Ising model on the stretched triangular lattice, with J₁, J₂, J₅ and h

The infinite stretched triangular lattice consists of the integer points (x, y) with x + y even, with metric R² = x² + 5y². Each site has a spin σ = ±1, and H = Σ J σᵢσⱼ − Σ h σᵢ, counting each pair once, with couplings labelled by symmetry class.

class | R² | example | pairs per site
1 | 4 | (0,0) to (2,0) | 1
2 | 6 | (0,0) to (1,1) | 2
5 | 20 | (0,0) to (0,2) | 1

Bound the ground-state energy per site, E₀, for (J₁, J₂, J₅, h) = (3, 2, 1, 12), (−6, 2, 1, 5), (3, 1, −1, 1), (−4, −1, 3, 2), (−4, 2, 1, 1) and (3, 1, 1, 1).

With spatial averages M = ⟨σ⟩ and C = ⟨σᵢσⱼ⟩, the energy per site is E = J₁C₁ + 2J₂C₂ + J₅C₅ − hM. An inequality that holds in every state of a small cluster can be averaged over all the cluster's symmetry images. That makes it a linear constraint on these moments in any configuration, periodic or not. Below, a, b, c, … are the values on a cluster's sites, in order, and brackets give the classes of their pairs. Each step adds a constraint that the last optimum violates, and minimizes E again. The steps were picked from a wider search, with the final certificate known.

For (3, 2, 1, 12), E = −12M + 3C₁ + 4C₂ + C₅. Term by term, E ≥ −20 at the moments (M, C₁, C₂, C₅) = (1, −1, −1, −1).
On the pair a (0,0), b (1,1) [in class 2], L₁ = ⟨(1−a)(1−b)⟩ = 1 − 2M + C₂ ≥ 0. It was −2 at the last optimum; now linear programming gives E ≥ −12 at (1, −1, 1, −1).
On (0,0), (2,0) [in class 1], L₂ = ⟨(1−a)(1−b)⟩ = 1 − 2M + C₁ ≥ 0. It was −2; now E ≥ −8 at (0, −1, −1, −1).
On the triangle a (0,0), b (1,1), c (0,2) [ab, bc in class 2; ac in 5], ⟨(a+b+c)²⟩ = 3 + 4C₂ + 2C₅ ≥ 1, as the sum is odd, so L₃ = 1 + 2C₂ + C₅ ≥ 0. It was −2; now E ≥ −7 at (1/2, 0, 0, −1).
On (0,0), (0,2) [in class 5], L₄ = ⟨(1−a)(1−b)⟩ = 1 − 2M + C₅ ≥ 0. It was −1; now E ≥ −20/3 at (1/3, −1/3, −1/3, −1/3).
On the rhombus a (1,−1), b (0,0), c (2,0), d (1,1) [bc in 1; ab, ac, bd, cd in 2; ad in 5], ⟨(a+b+c+d−1)²⟩ = 5 − 8M + 2C₁ + 8C₂ + 2C₅ ≥ 1, so L₅ = 2 − 4M + C₁ + 4C₂ + C₅ ≥ 0. It was −4/3; now E ≥ −6 at (1/2, 0, 0, 0).
The certificate is E + 6 = 2L₁ + (5/2)L₂ + (1/2)L₄ + (1/2)L₅, in which no term is negative. From above, a search of periodic cells suggests σ = −1 only at (0,0), with periods (4,0), (2,2) (4-site cell). Per cell 2 of 4, 4 of 8 and 2 of 4 pairs are antiparallel, which matches the optimum, so E₀ = −6.
Relative to the ordering energy (a uniformly random configuration’s energy minus this one’s), 6, the gap went 233%, 100%, 33%, 17%, 11%, 0, and dropping one constraint reopens it to 33% (L₁), 67% (L₂), 11% (L₄) or 11% (L₅). For general couplings the multipliers are (h − 2J₁ − 2J₅)/2 on L₁, (6J₁ − 4J₂ − 2J₅ + h)/8 on L₂, (6J₅ + h − 2J₁ − 4J₂)/8 on L₄ and (2J₁ + 4J₂ + 2J₅ − h)/8 on L₅. Varying h alone, the proof holds for 8 ≤ h ≤ 16. Below 8 the structure is beaten by σ = −1 only where x − y ≡ 0 mod 4 (2-site cell), with moments (0, −1, 0, −1). Above 16 it is beaten by σ = +1 everywhere, with moments (1, 1, 1, 1).

For (−6, 2, 1, 5), E = −5M − 6C₁ + 4C₂ + C₅. With L₁ to L₅, E ≥ −28/3 at (1/3, 1, −1/3, −1/3).
The certificate is E + 28/3 = (7/3)L₁ + (5/6)L₃ + (1/6)L₄ + 6(1 − C₁). Take σ = −1 only where y ≡ 0 mod 3 (3-site cell). Per cell 0 of 3, 4 of 6 and 2 of 3 pairs are antiparallel, which matches the optimum, so E₀ = −28/3.
Relative to the ordering energy, 28/3, dropping one constraint reopens the gap to 7.1% (L₁) or 1.8% (L₄). Dropping just L₃ costs nothing. As M = 1/3 − (1/3)L₁ + (1/6)L₃ − (1/6)L₄, any configuration within ε of E₀ has 1/3 − ε ≤ M ≤ 1/3 + (1/5)ε.

For (3, 1, −1, 1), E = −M + 3C₁ + 2C₂ − C₅. With L₁ to L₅, E ≥ −11/2 at (−1/2, −1, −1, 1).
On (0,0), (2,0), (1,1) [ab in 1; ac, bc in 2], (a+b+c)² ≥ 1 gives L₆ = 1 + C₁ + 2C₂ ≥ 0. It was −2; now E ≥ −4 at (0, −1, 0, 1).
The certificate is E + 4 = (1/2)L₂ + L₆ + (3/2)(1 + C₁) + (1 − C₅). Take σ = −1 only where x ≡ 0, 1 mod 4 (4-site cell). Per cell 4 of 4, 4 of 8 and 0 of 4 pairs are antiparallel, which matches the optimum, so E₀ = −4.
Relative to the ordering energy, 4, the gap went 38%, 0, and dropping one constraint reopens it to 13% (L₂) or 38% (L₆). The simpler choice of σ = −1 only where x ≡ 0 mod 3 (3-site cell) has moments (1/3, −1/3, −1/3, 1), so the certificate's nonzero term is 1 + C₁ = 2/3, and it lies (3/2)·(2/3) = 1 above the lower bound.

For (−4, −1, 3, 2), E = −2M − 4C₁ − 2C₂ + 3C₅. With L₁ to L₆, E ≥ −9 at (0, 1, 1, −1).
On the sites of L₃, (a−b+c)² ≥ 1 gives L₇ = 1 − 2C₂ + C₅ ≥ 0. It was −2; now E ≥ −7 at (0, 1, 0, −1).
The certificate is E + 7 = L₄ + L₇ + 4(1 − C₁) + (1 + C₅). Take σ = −1 only where y ≡ 0, 1 mod 4 (4-site cell). Per cell 0 of 4, 4 of 8 and 4 of 4 pairs are antiparallel, which matches the optimum, so E₀ = −7.
Relative to the ordering energy, 7, the gap went 29%, 0, and dropping one constraint reopens it to 14% (L₄) or 29% (L₇). For general couplings the multipliers are h/2 on L₄, −J₂ on L₇, −J₁ on (1 − C₁) and (2J₂ + 2J₅ − h)/2 on (1 + C₅). Varying J₅ alone, the proof holds for J₅ ≥ 2. Below 2 the structure is beaten by σ = +1 everywhere, with moments (1, 1, 1, 1).

For (−4, 2, 1, 1), E = −M − 4C₁ + 4C₂ + C₅. With L₁ to L₇, E ≥ −7 at (0, 1, −1, 1).
The certificate is E + 7 = (1/2)L₁ + L₃ + 4(1 − C₁) + (3/2)(1 + C₂). Take σ = −1 only where x ≡ 0 mod 2 (2-site cell). Per cell 0 of 2, 4 of 4 and 0 of 2 pairs are antiparallel, which matches the optimum, so E₀ = −7.
Relative to the ordering energy, 7, dropping one constraint reopens the gap to 21% (L₃). Dropping just L₁ costs nothing. The simpler choice of σ = +1 everywhere has moments (1, 1, 1, 1), so the certificate's nonzero terms are L₃ = 4 and 1 + C₂ = 2, and it lies 4 + (3/2)·2 = 7 above the lower bound.

For (3, 1, 1, 1), E = −M + 3C₁ + 2C₂ + C₅. With L₁ to L₇, E ≥ −4 at (0, −1, 0, −1).
The certificate is E + 4 = (1/2)L₃ + (1/4)L₅ + (11/4)(1 + C₁) + (1/4)(1 + C₅). Take σ = −1 only where x − y ≡ 0 mod 4 (2-site cell). Per cell 2 of 2, 2 of 4 and 2 of 2 pairs are antiparallel, which matches the optimum, so E₀ = −4.
For general couplings the multipliers are (2J₂ − h)/2 on L₃, h/4 on L₅, (4J₁ − h)/4 on (1 + C₁) and (4J₅ + h − 4J₂)/4 on (1 + C₅). Varying h alone, the proof holds for 0 ≤ h ≤ 2.

The searches whose results were kept took 0.5 s.